Casimir bounds for spins 1/2 and 1 on a rectified triangular prism

Sites 1, 2, 3, 5, 6, 7, 8 have spin s = 1/2; sites 4, 9 have spin s = 1. H = Σ J Sᵢ·Sⱼ over 18 bonds:
J = 4 on 4–9
J = 3 on 1–5, 1–6, 5–6
J = 2 on 1–2, 1–3, 2–3, 2–6, 2–7, 3–8, 6–7, 7–8
J = 1 on 3–4, 4–5, 4–8, 5–9, 7–9, 8–9
Bound E₀, the lowest of its 1152 energies, by splitting H into solvable pieces.

Bounds are rounded outwards (lower ones down, upper ones up). Gaps, the slack and its shares come from the printed numbers.

If H is a sum of pieces, E₀ is at least the sum of their lowest eigenvalues. S(A) sums the spins on the sites A, so S(A)² = Σ s(s+1) + 2Σ Sᵢ·Sⱼ. Two such spins of sizes a and b, coupled to c (written a ⊗ b → c), have S(A)·S(B) = [c(c+1) − a(a+1) − b(b+1)]/2. Images are under (1 6)(3 7)(4 9).

Minimizing each bond, E₀ ≥ −8×2×(1/2)×(1/2 + 1) − 3×3×(1/2)×(1/2 + 1) − 6×(1/2)×(1 + 1) − 4×1×(1 + 1) = −32.75. That would need S₁·S(2,3,5,6) = −4×0.75 = −3, below its minimum −1.5.

A star is a site with some of its neighbours. A linear program shares the couplings among stars:
  0.5 S₁·S(2,3,5,6) ≥ −0.5×(1/2)×(2 + 1) = −0.75; likewise S₆·S(1,2,5,7)
  1.5 S₂·S(1,3,6,7) ≥ −1.5×(1/2)×(2 + 1) = −2.25
  S₄·S(3,5,8,9) ≥ −1×(5/2 + 1) = −3.5; likewise S₉·S(4,5,7,8)
  S₁·S(3,5,6) ≥ −(1/2)×(3/2 + 1) = −1.25; likewise S₆·S(1,5,7)
  0.5 S₃·S(1,2,8) ≥ −0.5×(1/2)×(3/2 + 1) = −0.625; likewise S₇·S(2,6,8)
  1.5 S₅·S(1,6) ≥ −1.5×(1/2)×(1 + 1) = −1.5
  1.5 S₈·S(3,7) ≥ −1.5×(1/2)×(1 + 1) = −1.5
  2 S₄·S₉ ≥ −2×1×(1 + 1) = −4
Pairs in several pieces get their full J: 1.5 + 0.5 = 2 on 1–2, 2–3, 3–8; 1 + 2×0.5 = 2 on 1–3; 1.5 + 1 + 0.5 = 3 on 1–5; 2×1 + 2×0.5 = 3 on 1–6; 2 + 2×1 = 4 on 4–9 (and pairs equivalent by symmetry). So E₀ ≥ −2×0.75 − 2.25 − 2×3.5 − 2×1.25 − 2×0.625 − 1.5 − 1.5 − 4 = −21.5. No weights do better: ⟨Sᵢ·Sⱼ⟩ = −0.25 on 1–2, 1–3, 2–6, 6–7; −0.5 on 1–5, 1–6, 2–3, 2–7, 3–4, 3–8, 4–5, 4–8, 5–6, 5–9, 7–8, 7–9, 8–9; −2 on 4–9 obeys all such inequalities at this energy. But it makes S(4,5,9)² = 4.75 + 2×(−2×0.5 − 2) = −1.25, below its minimum 0.75.

Adding triangles:
  S(1,2,3)² ≥ (1/2)×(3/2) = 0.75; likewise S(2,6,7)²
  1.5 S(1,5,6)² ≥ 1.5×(1/2)×(3/2) = 1.125
  S₄·S(3,9) ≥ −1×(3/2 + 1) = −2.5; likewise S₉·S(4,7)
  0.5 S(4,5,9)² ≥ 0.5×(1/2)×(3/2) = 0.375
  0.5 S(4,8,9)² ≥ 0.5×(1/2)×(3/2) = 0.375
  2 S₈·S(3,7) ≥ −2×(1/2)×(1 + 1) = −2
Pairs in several pieces get their full J: 4×1 = 4 on 4–9 (and pairs equivalent by symmetry). Subtract the squares' s(s+1) terms, 11.5×0.75 + 2×2 = 12.625. So E₀ ≥ 2×0.75 + 1.125 − 2×2.5 + 0.375 + 0.375 − 2 − 12.625 = −16.25. Bicliques such as S(1,2)·S(3,6) gain nothing.

S(A)², S(B)² and S(A)·S(B) commute, so mixed pieces are solvable too, bonded or not:
  S₄·S(3,8,9) + 0.25 S(3,8,9)² is least at 1 ⊗ 2 → 1: (−3) + 0.25×6 = −1.5 [2 images]
  S(1,2,3)² ≥ (1/2)×(3/2) = 0.75; likewise S(2,6,7)²
  1.5 S(1,5,6)² ≥ 1.5×(1/2)×(3/2) = 1.125
  0.5 S(3,7,8)² ≥ 0.5×(1/2)×(3/2) = 0.375
  −0.5 S₄·S(7,8) + 0.25 S(7,8)² is least at 1 ⊗ 1 → 2: −0.5×1 + 0.25×2 = 0 [2 images]
  0.5 S(4,5,9)² ≥ 0.5×(1/2)×(3/2) = 0.375
  −S₃·S₇ ≥ −(1/2)×(1/2) = −0.25
  S₄·S₉ ≥ −1×(1 + 1) = −2
Pairs in several pieces get their full J: 1 − 1 = 0 on 3–7; 1 + 2×0.5 = 2 on 3–8; 0.5 − 0.5 = 0 on 3–9; 1 + 0.5 − 0.5 = 1 on 4–8; 4×1 = 4 on 4–9 (and pairs equivalent by symmetry). Subtract the squares' s(s+1) terms, 1.5×2 + 14.5×0.75 = 13.875. So E₀ ≥ −2×1.5 + 2×0.75 + 1.125 + 0.375 + 0.375 − 0.25 − 2 − 13.875 = −15.75.

Any state's mean energy bounds E₀ from above. A collinear state with 2, 4, 5, 7 down frustrates 1–3, 1–6, 2–7, 3–8, 4–5, 8–9 and gives −4 − 2×0.75 − 9×0.5 + 5×0.5 + 0.75 = −6.75. In a coupled state Sᵢ acts as gᵢS(A) (projection theorem), with g = 1 at first. Joining A to B adds the energy K times the product S(A)·S(B), where K = Σ J gᵢgⱼ over the bonds between them:
  Align S(1,6) to 1: g = 1/2, inner bonds 3×0.25 = 0.75.
  Align S(3,7) to 1: g = 1/2.
  S₄ with S₉, 1 ⊗ 1 → 0: product (0 − 2 − 2)/2 = −2, K = 4, energy −8.
  S(1,6) with S₅, 1 ⊗ 1/2 → 1/2: product (0.75 − 2 − 0.75)/2 = −1, K = 2×3×(1/2) = 3, energy −3; g scales by (2 − 1)/0.75 = 4/3 and −1/3.
  S(3,7) with S₈, 1 ⊗ 1/2 → 1/2: product (0.75 − 2 − 0.75)/2 = −1, K = 2×2×(1/2) = 2, energy −2; g scales by (2 − 1)/0.75 = 4/3 and −1/3.
  S(1,5,6) with S(3,7,8), 1/2 ⊗ 1/2 → 1: product (2 − 0.75 − 0.75)/2 = 0.25, K = 2×2×(2/3)×(2/3) = 16/9, energy 4/9; g scales by 1/2 and 1/2.
  S(1,3,5,6,7,8) with S₂, 1 ⊗ 1/2 → 1/2: product (0.75 − 2 − 0.75)/2 = −1, K = 4×2×(1/3) = 8/3, energy −8/3.
So E₀ ≤ 0.75 − 8 − 3 − 2 + 4/9 − 8/3 = −521/36, with S = 1/2 carried by S(1,2,3,5,6,7,8).

method | certified E₀ | relative gap to −14.664
18 bonds | ≥ −32.750 | 123%
+ 99 stars | ≥ −21.500 | 47%
+ 8 triangles | ≥ −16.250 | 11%
+ 9 bicliques | ≥ −16.250 | 11%
11 pieces as above | ≥ −15.750 | 7.4%
best mixed pieces found (0.3 s) | ≥ −15.630 | 6.6%
SDP, ⟨O†O⟩ ≥ 0 for O linear in the spins (21 moments, <0.1 s) | ≥ −19.818 | 35%
SDP, O quadratic (248 moments, 0.1 s) | ≥ −15.045 | 2.6%
collinear | ≤ −6.750 | 54%
coupled | ≤ −14.472 | 1.3%
diagonalization (blocks ≤ 83, <0.1 s) | −14.665 to −14.664 | 0

Uncertified ⟨Sᵢ·Sⱼ⟩, averaged over images, in the ground state (coupled state in brackets): −0.312 (−0.333) on 1–2, 0.032 (0.111) on 1–3, −0.491 (−0.500) on 1–5, 0.238 (0.250) on 1–6, −0.308 (−0.333) on 2–3, −0.122 (0.000) on 3–4, −0.477 (−0.500) on 3–8, −0.003 (0.000) on 4–5, −0.012 (0.000) on 4–8, −1.976 (−2.000) on 4–9. The last split's slack, −14.664 + 15.75 = 1.086, divides among its pieces by how far their means in that state (from unrounded correlations) exceed their minima:
piece | mean | minimum | share with images
S(1,2,3)² | 1.075 | 0.75 | 60%
S₄·S(3,8,9) + 0.25 S(3,8,9)² | −1.418 | −1.5 | 15%
−0.5 S₄·S(7,8) + 0.25 S(7,8)² | 0.082 | 0 | 15%
−S₃·S₇ | −0.217 | −0.25 | 3%
S₄·S₉ | −1.976 | −2 | 2%
1.5 S(1,5,6)² | 1.144 | 1.125 | 2%
0.5 S(4,5,9)² | 0.394 | 0.375 | 2%
0.5 S(3,7,8)² | 0.389 | 0.375 | 1%

Diagonalization finds S = 1/2 for the ground state. It puts other total spins, led by 3/2, above −12.660, so at least 2.004 higher.